He⁺ in a harmonic well: a lower bound from the local energy, built term by term

An electron moves at distance r from a charge 2 fixed at the origin, and at distance ρ from the z axis. A harmonic trap centred on the origin has frequency 30 along z and 0 across. E is the ground-state energy. In atomic units
  H = −∇²/2 + V, with V = 450z² − 2/r.
A large variational calculation gives E ≈ 10.7034 (computed), and the continuum starts at 15. The task is to prove a lower bound without a basis set.

The configurations are 0 ≤ ρ ≤ r, and V = −2/r + 450r² − 450ρ². The lowest state is unique and has no nodes, so it is a function of r and ρ. With Δ = ∇²,
  |∇r|² = 1, |∇ρ|² = 1, ∇r·∇ρ = ρ/r, Δr = 2/r, Δρ = 1/ρ.

The local energy of φ = exp(−S) is
  W = Hφ/φ = V + ΔS/2 − |∇S|²/2.
For any state ψ of this form, integration by parts gives ⟨ψ|H − W|ψ⟩ = ∫|∇ψ − ψ∇φ/φ|²/2 ≥ 0, so E ≥ inf W (Barta's inequality). Here S must be finite inside the region. It may have cusps, but no kink across a surface, which would add a delta function to W. W is concave in the coefficients of S, so optimizing them is a convex problem with one constraint for each configuration, and only a few constraints are active. Adding a multiple of f to S changes W at the rate Δf/2 − ∇S·∇f. It can raise the best bound by at most its coefficient times the sum of these rates, weighted by the active constraints' Lagrange multipliers. Limits are for ε → 0⁺. Where W diverges, the constraint is that its leading coefficient is not negative, and the rates are those of that coefficient. The rates use the printed coefficients. Multipliers and optimized values are only computed. The multipliers add up to 1, apart from those where W diverges, and negligible ones are left out. “Proved” means that W ≥ the bound, with its denominators cleared, was verified rigorously for all configurations by Bernstein subdivision. Proved bounds are rounded down, and the gaps and their percentages come from the bounds and E as printed.

Start with S = αr, for which
  W = (α − 2)/r − α²/2 + 450r² − 450ρ².
With α = 2, E ≥ −2 is proved, which leaves a gap of 13 to the computed E.
At the optimum, the active constraints are:
  (1) r = 1/ε, ρ = 1/ε (far away, perpendicular to the axis): W → −α²/2, multiplier 0.6
  (2) r = 0.2, ρ = 0.2 (perpendicular to the axis): W = −α²/2 + 5α − 10, multiplier 0.4
Constraint (2) lies on r = ρ, where
  W = (α − 2)/ρ − α²/2.

Each new term comes from a scan of simple ones, with constants sized from the variational wave function. Every candidate in turn is added, with all the coefficients roughly optimized, and one is picked by how much of the gap it closes, with a penalty for a long Δf. The other candidates shown are sampled afterwards, favouring those that gain, but leaving out any that beat it or nearly tie. Pairs of the candidates shown are tried too, though some may be skipped. A pair is kept only if it looks clearly better than those tried that include the term picked and have no tiny coefficient. The search also tries dropping a term that it added earlier, or changing any constant in it. These tries are reported only when they are adopted.

Round 1. About 70 candidates are tried for a term βf, including these:
  f = (r² − ρ²)²/(0.5 + r)², Δf = 16(3r + 2r² + 10ρ² − 2r³ + 14rρ²)(r² − ρ²)/(r(1 + 2r)⁴).
  f = r(r² − ρ²)/(0.1 + r), Δf = 8r/(0.1 + r) − 6ρ²/(r(0.1 + r)) − 8r²/(0.1 + r)² + 8ρ²/(0.1 + r)² + 2r³/(0.1 + r)³ − 2rρ²/(0.1 + r)³.
  f = r(r² − ρ²)/(1 + r), Δf = 2(4r² − 3ρ² + 4r³ − 2rρ² + r⁴)/(r(1 + r)³).
  f = ln(0.05 + r² − ρ²), Δf = 2/(0.05 + r² − ρ²) − 4r²/(0.05 + r² − ρ²)² + 4ρ²/(0.05 + r² − ρ²)².
  f = (r² − ρ²)²/(0.1 + r)², Δf = 400(3r + 10r² + 50ρ² − 50r³ + 350rρ²)(r² − ρ²)/(r(1 + 10r)⁴).
  f = ρ⁴/(1 + r)², Δf = 16ρ²/(1 + r)² − 20ρ⁴/(r(1 + r)³) + 6ρ⁴/(1 + r)⁴. It makes ε²W → −2β² at r = 1/ε, ρ = 1/ε, so β = 0.
With all the coefficients optimized again:
  f | rates at (1), (2) | weighted sum | best β | bound
  (r² − ρ²)²/(0.5 + r)² | 0, 0 | 0 | no gain (meaning under about 1% of what is left to gain)
  r(r² − ρ²)/(0.1 + r) | 1, 0.67 | 0.87 | 14 | 9.3
  r(r² − ρ²)/(1 + r) | 1, 0.17 | 0.67 | 15 | 2.2
  ln(0.05 + r² − ρ²) | 20, 20 | 20 | 0.49 | 5.4
  (r² − ρ²)²/(0.1 + r)² | 0, 0 | 0 | no gain
Keep r(r² − ρ²)/(0.1 + r), so that S = αr + βr(r² − ρ²)/(0.1 + r).
With β = 14.1 and α = 2.79, E ≥ 9.31 is proved, which leaves a gap of 1.4.
At the optimum, the active constraints are:
  (1) r = 0.274, ρ = 0.274 (perpendicular to the axis): W = −α²/2 + 500α/137 + 137β/187 − 1000/137, multiplier 0.93
  (2) r = 0.43, ρ = 0 (along the axis): multiplier 0.07
Constraint (2) lies on ρ = 0, where
  W = (α − 2)/r + 450r² + 4βr/(0.1 + r) − 4βr²/(0.1 + r)² + βr³/(0.1 + r)³ − (α + 3βr²/(0.1 + r) − βr³/(0.1 + r)²)²/2.

Round 2. About 70 candidates are tried for a term γf, including these:
  f = rρ²/(1 + r²), Δf = 4r/(1 + r²) + 6ρ²/(r(1 + r²)) − 18rρ²/(1 + r²)² + 8r³ρ²/(1 + r²)³.
  f = r², Δf = 6. It makes ε²W → −2γ² at r = 1/ε, ρ = 1/ε, so γ = 0.
  f = r²/(1 + r²), Δf = −2(r² − 3)/(1 + r²)³.
  f = rρ²/(0.2 + r²), Δf = 4r/(0.2 + r²) + 6ρ²/(r(0.2 + r²)) − 18rρ²/(0.2 + r²)² + 8r³ρ²/(0.2 + r²)³.
  f = ρ³/r², Δf = 9ρ/r² − 10ρ³/r⁴.
  f = ln(0.1 + ρ), Δf = 1/(ρ(0.1 + ρ)) − 1/(0.1 + ρ)². It makes εW → 5γ at r = 0.2 + ε, ρ = ε, so γ ≥ 0.
With all the coefficients optimized again:
  f | rates at (1), (2) | weighted sum | best γ | bound
  rρ²/(1 + r²) | 0.56, 0.73 | 0.57 | 0.25 | 9.45
  r²/(1 + r²) | 1.0, −6.6 | 0.47 | 0.49 | 9.52
  rρ²/(0.2 + r²) | 0.96, 2.2 | 1.0 | 0.23 | 9.52
  ρ³/r² | −4.6, 0 | −4.3 | −0.20 | 10.10
  ln(0.1 + ρ) | −6.2, +∞ | +∞ | no gain
Keep ρ³/r², so that S = αr + βr(r² − ρ²)/(0.1 + r) + γρ³/r².
With γ = −0.2, β = 14.1 and α = 2.7, E ≥ 10.09 is proved, which leaves a gap of 0.61.
At the optimum, the active constraints are:
  (1) r = 0.244, ρ = 0.22 (at 64° to the axis): multiplier 0.71
  (2) r = 0.32, ρ = 0.32 (perpendicular to the axis): multiplier 0.24
  (3) r = 0.39, ρ = 0.07 (at 10° to the axis): multiplier 0.05

Round 3. About 70 candidates are tried for a term δf, including these:
  f = ρ³/(0.1 + r), Δf = 9ρ/(0.1 + r) − 8ρ³/(r(0.1 + r)²) + 2ρ³/(0.1 + r)³. It makes ε²W → −2δ² at r = 1/ε, ρ = 1/ε, so δ = 0.
  f = ln(0.5 + ρ²), Δf = 8/(1 + 2ρ²)².
  f = r/(0.2 + ρ²), Δf = 2/(r(0.2 + ρ²)) − 4r/(0.2 + ρ²)² − 4ρ²/(r(0.2 + ρ²)²) + 8rρ²/(0.2 + ρ²)³.
  f = ρ, Δf = 1/ρ. It makes εW → δ/2 at r = 0.2 + ε, ρ = ε, so δ ≥ 0.
With all the coefficients optimized again:
  f | rates at (1), (2), (3) | weighted sum | best δ | bound
  ln(0.5 + ρ²) | 1.5, 0.10, 3.8 | 1.3 | 0.21 | 10.33
  r/(0.2 + ρ²) | −5.2, −1.6, −64 | −7.3 | −0.052 | 10.40
  ρ | −0.058, −0.94, 6.5 | 0.058 | no gain
Keep r/(0.2 + ρ²), so that S = αr + βr(r² − ρ²)/(0.1 + r) + γρ³/r² + δr/(0.2 + ρ²).
With δ = −0.05, γ = −0.2, β = 14.39 and α = 2.768, E ≥ 10.39 is proved, which leaves a gap of 0.31.
At the optimum, the active constraints are:
  (1) r = 0.55, ρ = 0.55 (perpendicular to the axis): multiplier 0.62
  (2) r = 0.13, ρ = 0.108 (at 56° to the axis): multiplier 0.3
  (3) r = 0.44, ρ = 0.16 (at 21° to the axis): multiplier 0.08

Round 4. About 70 candidates are tried for a term ηf, including these:
  f = rρ²/(0.2 + r²).
  f = (r² − ρ²)²/(1 + r)³, Δf = 6(2r − r² + 5ρ² − r³ + 3rρ²)(r² − ρ²)/(r(1 + r)⁵).
  f = ρ⁴/r², Δf = 16ρ²/r² − 14ρ⁴/r⁴. It makes ε²W → −2η² at r = 1/ε, ρ = 1/ε, so η = 0.
  f = r²/(1 + r), Δf = 6/(1 + r) − 6r/(1 + r)² + 2r²/(1 + r)³.
  f = ρ⁴/(0.1 + r)³, Δf = 16ρ²/(0.1 + r)³ − 30ρ⁴/(r(0.1 + r)⁴) + 12ρ⁴/(0.1 + r)⁵.
  f = rρ²/(1 + r), Δf = 4r/(1 + r) + 6ρ²/(r(1 + r)) − 8ρ²/(1 + r)² + 2rρ²/(1 + r)³. It makes ε²W → −2η² at r = 1/ε, ρ = 1/ε, so η = 0.
  f = ln(0.5 + ρ²).
With all the coefficients optimized again:
  f | rates at (1), (2), (3) | weighted sum | best η | bound
  rρ²/(0.2 + r²) | −1.7, 1.7, 1.7 | −0.41 | −0.35 | 10.46
  (r² − ρ²)²/(1 + r)³ | 0, 0.017, −0.79 | −0.058 | −2.1 | 10.48
  r²/(1 + r) | −0.181, 1.66, −4.89 | −0.0054 | no gain
  ρ⁴/(0.1 + r)³ | −2.7, 3.0, 1.3 | −0.67 | −0.088 | 10.44
  ln(0.5 + ρ²) | −2.0, 3.0, 2.8 | −0.12 | −0.17 | 10.42
Keep (r² − ρ²)²/(1 + r)³, so that S = αr + βr(r² − ρ²)/(0.1 + r) + γρ³/r² + δr/(0.2 + ρ²) + η(r² − ρ²)²/(1 + r)³.
With η = −2, δ = −0.06, γ = −0.18, β = 14.6 and α = 2.78, E ≥ 10.46 is proved, which leaves a gap of 0.24.
At the optimum, the active constraints are:
  (1) r = 0.52, ρ = 0.52 (perpendicular to the axis): multiplier 0.4
  (2) r = 0.394, ρ = 0.326 (at 56° to the axis): multiplier 0.3
  (3) r = 0.14, ρ = 0.128 (at 66° to the axis): multiplier 0.3

Round 5. About 70 candidates are tried for a term ζf, including these:
  f = ρ²/(r(1 + r)), Δf = 4/(r(1 + r)) − 4ρ²/(r³(1 + r)) − 4ρ²/(r²(1 + r)²) + 2ρ²/(r(1 + r)³).
  f = (r² − ρ²)²/r², Δf = −2 + 16ρ²/r² − 14ρ⁴/r⁴.
  f = ln(0.05 + r² − ρ²).
  f = ρ²/(0.1 + ρ²), Δf = 4/(0.1 + ρ²) − 12ρ²/(0.1 + ρ²)² + 8ρ⁴/(0.1 + ρ²)³.
With all the coefficients optimized again:
  f | rates at (1), (2), (3) | weighted sum | best ζ | bound
  ρ²/(r(1 + r)) | −1.9, 1.4, −0.32 | −0.44 | −0.12 | 10.517
  (r² − ρ²)²/r² | 0, −0.26, 0.74 | 0.14 | 0.24 | 10.502
  ln(0.05 + r² − ρ²) | 20, −31, 12 | 2.3 | 0.0024 | 10.482
  ρ²/(0.1 + ρ²) | −2.7, −3.7, 6.4 | −0.27 | −0.028 | 10.481
Keep ρ²/(r(1 + r)), so that S = αr + βr(r² − ρ²)/(0.1 + r) + γρ³/r² + δr/(0.2 + ρ²) + η(r² − ρ²)²/(1 + r)³ + ζρ²/(r(1 + r)).
With ζ = −0.12, η = −3, δ = −0.05, γ = −0.107, β = 14.643 and α = 2.745, E ≥ 10.512 is proved, which leaves a gap of 0.19.

So far, S = 2.745r + 14.643r(r² − ρ²)/(0.1 + r) − 0.107ρ³/r² − 0.05r/(0.2 + ρ²) − 3(r² − ρ²)²/(1 + r)³ − 0.12ρ²/(r(1 + r))
gives E ≥ 10.512. The gap is 1.5% of the first one, and 4.5% of the binding energy. Optimized, all the terms give 10.517, and leaving out one that was added earlier would give:
  without r(r² − ρ²)/(0.1 + r): 0.0
  without ρ³/r²: 10.43
  without r/(0.2 + ρ²): 10.27
  without (r² − ρ²)²/(1 + r)³: 10.40

The search went further. Those steps are left out, as each gained little or was not proved, but they did lead to a better bound. The best one proved is E ≥ 10.541, which leaves a gap of 0.16, and comes from
  S = 2.966r + 14.732r(r² − ρ²)/(0.1 + r) − 0.095ρ³/r² − 0.08r/(0.2 + ρ²) − 2.4(r² − ρ²)²/(1 + r)³ − 0.16ρ²/(r(1 + r)) − 0.33r²/(1 + r²).